Ising model on the star lattice, with J₁, J₂, J₃, J₄ and J₇

The infinite star lattice has sites (0,−5), (−5,0), (5,0), (3,1), (1,3), (0,5), repeated with periods (4,4) and (−4,8), with metric R² = x² + xy + y². Each site has a spin σ = ±1, and H = Σ J σᵢσⱼ, counting each pair once, with couplings labelled by symmetry class.

class | R² | example | pairs per site
1 | 3 | (5,0) to (3,1) | 1
2 | 4 | (3,1) to (1,3) | 1/2
3 | 13 | (5,0) to (1,3) | 2
4 | 25 | (5,0) to (0,5) | 1
7 | 39 | (−4,1) to (1,3) | 2

Bound the ground-state energy per site, E₀, for (J₁, J₂, J₃, J₄, J₇) = (3, −2, 1, −1, −1), (4, −2, −1, 1, −1), (5, −3, 3, 3, −3), (6, 3, 2, 1, 1) and (5, −5, −3, −2, 2).

With spatial averages C = ⟨σᵢσⱼ⟩, the energy per site is E = J₁C₁ + (1/2)J₂C₂ + 2J₃C₃ + J₄C₄ + 2J₇C₇. An inequality that holds in every state of a small cluster can be averaged over all the cluster's symmetry images. That makes it a linear constraint on these moments in any configuration, periodic or not. Below, a, b, c, … are the values on a cluster's sites, in order, and brackets give the classes of their pairs. Each step adds a constraint that the last optimum violates, and minimizes E again. The steps were picked from a wider search, with the final certificate known.

For (3, −2, 1, −1, −1), E = 3C₁ − C₂ + 2C₃ − C₄ − 2C₇. Term by term, E ≥ −9 at the moments (C₁, C₂, C₃, C₄, C₇) = (−1, 1, −1, 1, 1).
On the triangle a (4,−1), b (5,0), c (1,3) [ab in class 1; ac, bc in 3], ⟨(a+b+c)²⟩ = 3 + 2C₁ + 4C₃ ≥ 1, as the sum is odd, so L₁ = 1 + C₁ + 2C₃ ≥ 0. It was −2 at the last optimum; now linear programming gives E ≥ −7 at (−1, 1, 0, 1, 1).
On the triangle a (5,0), b (3,1), c (1,3) [ab in 1; bc in 2; ac in 3], (a+b−c)² ≥ 1 gives L₂ = 1 + C₁ − C₂ − C₃ ≥ 0. It was −1; now E ≥ −6 at (−1, 0, 0, 1, 1).
On (3,1), (−4,3), (1,3) [ac in 2; bc in 4; ab in 7], (a−b+c)² ≥ 1 gives L₃ = 1 + C₂ − C₄ − C₇ ≥ 0. It was −1; now E ≥ −17/3 at (−1/3, 1, −1/3, 1, 1).
The certificate is E + 17/3 = (5/3)L₁ + (4/3)L₂ + (1/3)L₃ + (2/3)(1 − C₄) + (5/3)(1 − C₇), in which no term is negative. From above, a search of periodic cells suggests σ = +1 only where x ≡ 0, 5, 7 mod 12 (18-site cell). Per cell 12 of 18, 0 of 9, 24 of 36, 0 of 18 and 0 of 36 pairs are antiparallel, which matches the optimum, so E₀ = −17/3.
Relative to the ordering energy (a uniformly random configuration’s energy minus this one’s), 17/3, the gap went 59%, 24%, 5.9%, 0, and dropping one constraint reopens it to 59% (L₁), 24% (L₂) or 5.9% (L₃). For general couplings the multipliers are (J₁ + 2J₃)/3 on L₁, (2J₁ − 2J₃)/3 on L₂, (4J₁ + 3J₂ − 4J₃)/6 on L₃, (4J₃ − 4J₁ − 3J₂ − 6J₄)/6 on (1 − C₄) and (4J₃ − 4J₁ − 3J₂ − 12J₇)/6 on (1 − C₇). Varying J₃ alone, the proof holds for 0 ≤ J₃ ≤ 3/2.

For (4, −2, −1, 1, −1), E = 4C₁ − C₂ − 2C₃ + C₄ − 2C₇. With L₁ to L₃, E ≥ −8 at (−1, −1, 1, −1, 1).
On (4,−1), (5,0), (3,1) [all pairs in class 1], (a+b+c)² ≥ 1 gives L₄ = 1 + 3C₁ ≥ 0. It was −2; now E ≥ −6 at (−1/3, −1/3, 1, −1, 1).
On the sites of L₃, (b+c−a)² ≥ 1 gives L₅ = 1 − C₂ + C₄ − C₇ ≥ 0. It was −2/3; now E ≥ −16/3 at (−1/3, −1/3, 1, −1/3, 1).
On the sites of L₁, (a+b−c)² ≥ 1 gives L₆ = 1 + C₁ − 2C₃ ≥ 0. It was −4/3; now E ≥ −4 at (−1/3, 1/3, 1/3, 1/3, 1).
The certificate is E + 4 = L₄ + L₅ + L₆ + (1 − C₇). Take σ = −1 only at (3,−4), (−1,−3), (4,−1), (5,0), (−4,1), (1,3), (−3,4), (7,5), (0,7), with periods (12,0), (0,12) (18-site cell). Per cell 12 of 18, 9 of 9, 12 of 36, 18 of 18 and 0 of 36 pairs are antiparallel, and the moments are (−1/3, −1, 1/3, −1, 1), so E₀ = −4.
Relative to the ordering energy, 4, the gap went 100%, 50%, 33%, 0, and dropping one constraint reopens it to 50% (L₄), 33% (L₅) or 33% (L₆). The simpler choice of σ = −1 only where x − y ≡ 1, 2, 3 mod 8 (12-site cell) has moments (−1/3, 1/3, 1/3, −1, −1/3), so the certificate's nonzero term is 1 − C₇ = 4/3, and it lies 4/3 above the lower bound.

For (5, −3, 3, 3, −3), E = 5C₁ − (3/2)C₂ + 6C₃ + 3C₄ − 6C₇. With L₁ to L₆, E ≥ −67/6 at (−1/3, −1, −1/3, −1, 1).
On the sites of L₂, (a+b+c)² ≥ 1 gives L₇ = 1 + C₁ + C₂ + C₃ ≥ 0. It was −2/3; now E ≥ −61/6 at (−1/3, −1/3, −1/3, −1/3, 1).
On (3,−4), (5,0), (1,3) [bc in 3; ab in a further class 6, with R² = 28; ac in 7], (b+c−a)² ≥ 1 gives 1 + C₃ − C₇ − C₆ ≥ 0. On a (4,−1), b (5,0), c (3,1), d (1,3), e (0,5) [ab, ac, bc, de in 1; cd in 2; ad, bd, ce in 3; be in 4; ae in 6], ⟨(a+b+c+d+e)²⟩ = 5 + 8C₁ + 2C₂ + 6C₃ + 2C₄ + 2C₆ ≥ 1, so 2 + 4C₁ + C₂ + 3C₃ + C₄ + C₆ ≥ 0. Adding these two cancels C₆ and leaves L₈ = 3 + 4C₁ + C₂ + 4C₃ + C₄ − C₇ ≥ 0. It was −4/3; now E ≥ −55/6 at (−1/3, 1/3, −1/3, 1/3, 1).
The certificate is E + 55/6 = (3/2)L₁ + (1/6)L₄ + (9/4)L₅ + (3/4)L₈ + 3(1 − C₇). Take σ = −1 only at (1,−4), (3,−4), (7,0), (−4,1), (3,1), (−4,3), (1,3), (0,5), (5,7), with periods (12,0), (0,12) (18-site cell). Per cell 12 of 18, 3 of 9, 24 of 36, 6 of 18 and 0 of 36 pairs are antiparallel, which matches the optimum, so E₀ = −55/6.
Relative to the ordering energy, 55/6, the gap went 22%, 11%, 0, and dropping one constraint reopens it to 15% (L₁), 1.5% (L₄), 47% (L₅) or 11% (L₈). For general couplings the multipliers are (2J₃ − J₂ − 2J₄)/2 on L₁, (2J₁ − J₂ − 2J₃ − 2J₄)/6 on L₄, (2J₄ − J₂)/4 on L₅, (J₂ + 2J₄)/4 on L₈ and −J₄ − 2J₇ on (1 − C₇). Varying J₂ alone, the proof holds for −6 ≤ J₂ ≤ −2. Below −6 the structure is beaten by σ = +1 only where x ≡ 0, 5, 7 mod 12 (18-site cell), with moments (−1/3, 1, −1/3, 1, 1). Above −2 it is beaten by σ = −1 only where x − y ≡ 1 mod 3 (6-site cell), with moments (1, −1, −1, −1, 1).

For (6, 3, 2, 1, 1), E = 6C₁ + (3/2)C₂ + 4C₃ + C₄ + 2C₇. With L₁ to L₈, E ≥ −41/6 at (−1/3, −1/3, −1/3, −1, −1).
On (7,0), (3,1), (0,5) [ab, bc in 3; ac in 7], (a+b+c)² ≥ 1 gives L₉ = 1 + 2C₃ + C₇ ≥ 0. It was −2/3; now E ≥ −6 at (−1/3, −2/3, 0, −1, −1).
On the sites of L₃, (a+b+c)² ≥ 1 gives L₁₀ = 1 + C₂ + C₄ + C₇ ≥ 0. It was −5/3; now E ≥ −29/6 at (−1/3, −1/3, −1/3, −1/3, −1/3).
On a (5,0), b (7,0), c (3,1), d (8,1), e (1,3), f (8,3), g (0,5), k (0,7) [ac, bd, eg in 1; ab, ce, df, gk in 2; ad, ae, bc, bf, cg, ek in 3; ag, cd in 4; af, be, ck in a further class 5, with R² = 27; ak, bg, cf, de in 7; dg, fk in a further class 8′, with R² = 48; bk, ef in a further class 9, with R² = 49; dk, fg in a further class 10, with R² = 52], ⟨(2a+b+c+d+e−f+g+k)²⟩ = 11 + 8C₁ + 6C₂ + 12C₃ + 6C₄ + 6C₇ ≥ 1, so L₁₁ = 5 + 4C₁ + 3C₂ + 6C₃ + 3C₄ + 3C₇ ≥ 0. It was −4/3; now E ≥ −9/2 at (−1/3, −5/9, −1/9, 1/3, −7/9).
On (3,−4), (−4,1), (1,3) [all pairs in class 7], (a+b+c)² ≥ 1 gives L₁₂ = 1 + 3C₇ ≥ 0. It was −4/3; now E ≥ −79/18 at (−1/3, −1/3, −1/3, 1/9, −1/3).
On a (−1,−3), b (−3,−1), c (4,−1), d (−4,1), e (3,1), f (−4,3), g (1,3), k (−3,4), l (−1,4), add these lines, whose means follow the arrows:
  2(bd + fk + gl) → 6C₁
  2(ab + kl) + df + eg → 6C₂
  3dk + 2(ad + fl + gk) + bf + cg + el → 12C₃
  3bk + 2fg + cl → 6C₄
  3ak + 2ck + ac + bl + dg + ef → 9C₇
  dl − ek → 0, in class 5
  bg + cf − 2ae → 0, in class 8′
  bc − de → 0, in class 9
  cd − be → 0, in class 10
Over 2⁹ states the least sum is −9, so L₁₃ = 3 + 2C₁ + 2C₂ + 4C₃ + 2C₄ + 3C₇ ≥ 0. It was −4/9; now E ≥ −25/6 at (−1/3, −1/3, −1/3, 1/3, −1/3).
The certificate is E + 25/6 = (3/4)L₁ + (5/4)L₄ + (1/2)L₇ + (1/6)L₁₂ + (1/2)L₁₃. Take σ = −1 only where 4x − y ≡ 1, 5, 7, 11, 16, 19, 23, 28, 32, 37, 41, 44 mod 48 (24-site cell). Per cell 16 of 24, 8 of 12, 32 of 48, 8 of 24 and 32 of 48 pairs are antiparallel, which matches the optimum, so E₀ = −25/6.
Relative to the ordering energy, 25/6, the gap went 64%, 44%, 16%, 8.0%, 5.3%, 0, and dropping one constraint reopens it to 1.1% (L₁), 44% (L₄), 4.0% (L₇) or 5.3% (L₁₃). Dropping just L₁₂ costs nothing. As C₂ = −1/3 − (1/2)L₁ − (1/6)L₄ + L₇, any configuration within ε of E₀ has −1/3 − (2/3)ε ≤ C₂ ≤ −1/3 + 2ε.

For (5, −5, −3, −2, 2), E = 5C₁ − (5/2)C₂ − 6C₃ − 2C₄ + 4C₇. With L₁ to L₁₃, E ≥ −47/6 at (−1/3, 1/3, 1/3, 1, −1/3).
On the sites of L₃, (a+b−c)² ≥ 1 gives L₁₄ = 1 − C₂ − C₄ + C₇ ≥ 0. It was −2/3; now E ≥ −13/2 at (−1/3, 1/3, 1/3, 1/3, −1/3).
On the sites of L₁₁, ⟨(b+d+e+f+g−2a−c−k)²⟩ = 11 + 8C₁ − 6C₂ − 12C₃ − 6C₄ + 6C₇ ≥ 1, so L₁₅ = 5 + 4C₁ − 3C₂ − 6C₃ − 3C₄ + 3C₇ ≥ 0. It was −4/3; now E ≥ −101/18 at (−1/3, 1/3, 1/3, −1/9, −1/3).
On the sites of L₁₃, add:
  2(bd + fk + gl) → 6C₁
  −(df + eg) − 2(ab + kl) → −6C₂
  −(bf + cg + el) − 2(ad + fl + gk) − 3dk → −12C₃
  −cl − 2fg − 3bk → −6C₄
  3ak + 2ck + ac + bl + dg + ef → 9C₇
  dl − ek → 0, in class 5
  bg + cf − 2ae → 0, in class 8′
  de − bc → 0, in class 9
  be − cd → 0, in class 10
Over 2⁹ states the least sum is −9, so L₁₆ = 3 + 2C₁ − 2C₂ − 4C₃ − 2C₄ + 3C₇ ≥ 0. It was −4/9; now E ≥ −31/6 at (−1/3, 1/3, 1/3, −1/3, −1/3).
The certificate is E + 31/6 = (1/2)L₂ + (7/12)L₄ + (3/4)L₆ + (1/3)L₁₂ + L₁₆. Take σ = −1 only where y ≡ 0, 1, 3, 4, 7, 13 mod 16 (24-site cell). Per cell 16 of 24, 4 of 12, 16 of 48, 16 of 24 and 32 of 48 pairs are antiparallel, which matches the optimum, so E₀ = −31/6.
Relative to the ordering energy, 31/6, the gap went 52%, 26%, 8.6%, 0, and dropping one constraint reopens it to 3.2% (L₂), 19% (L₄), 14% (L₆), 5.2% (L₁₂) or 8.6% (L₁₆). As C₃ = 1/3 + (1/6)L₄ − (1/2)L₆, any configuration within ε of E₀ has 1/3 − (2/3)ε ≤ C₃ ≤ 1/3 + (2/7)ε.

The searches whose results were kept took 0.3 s.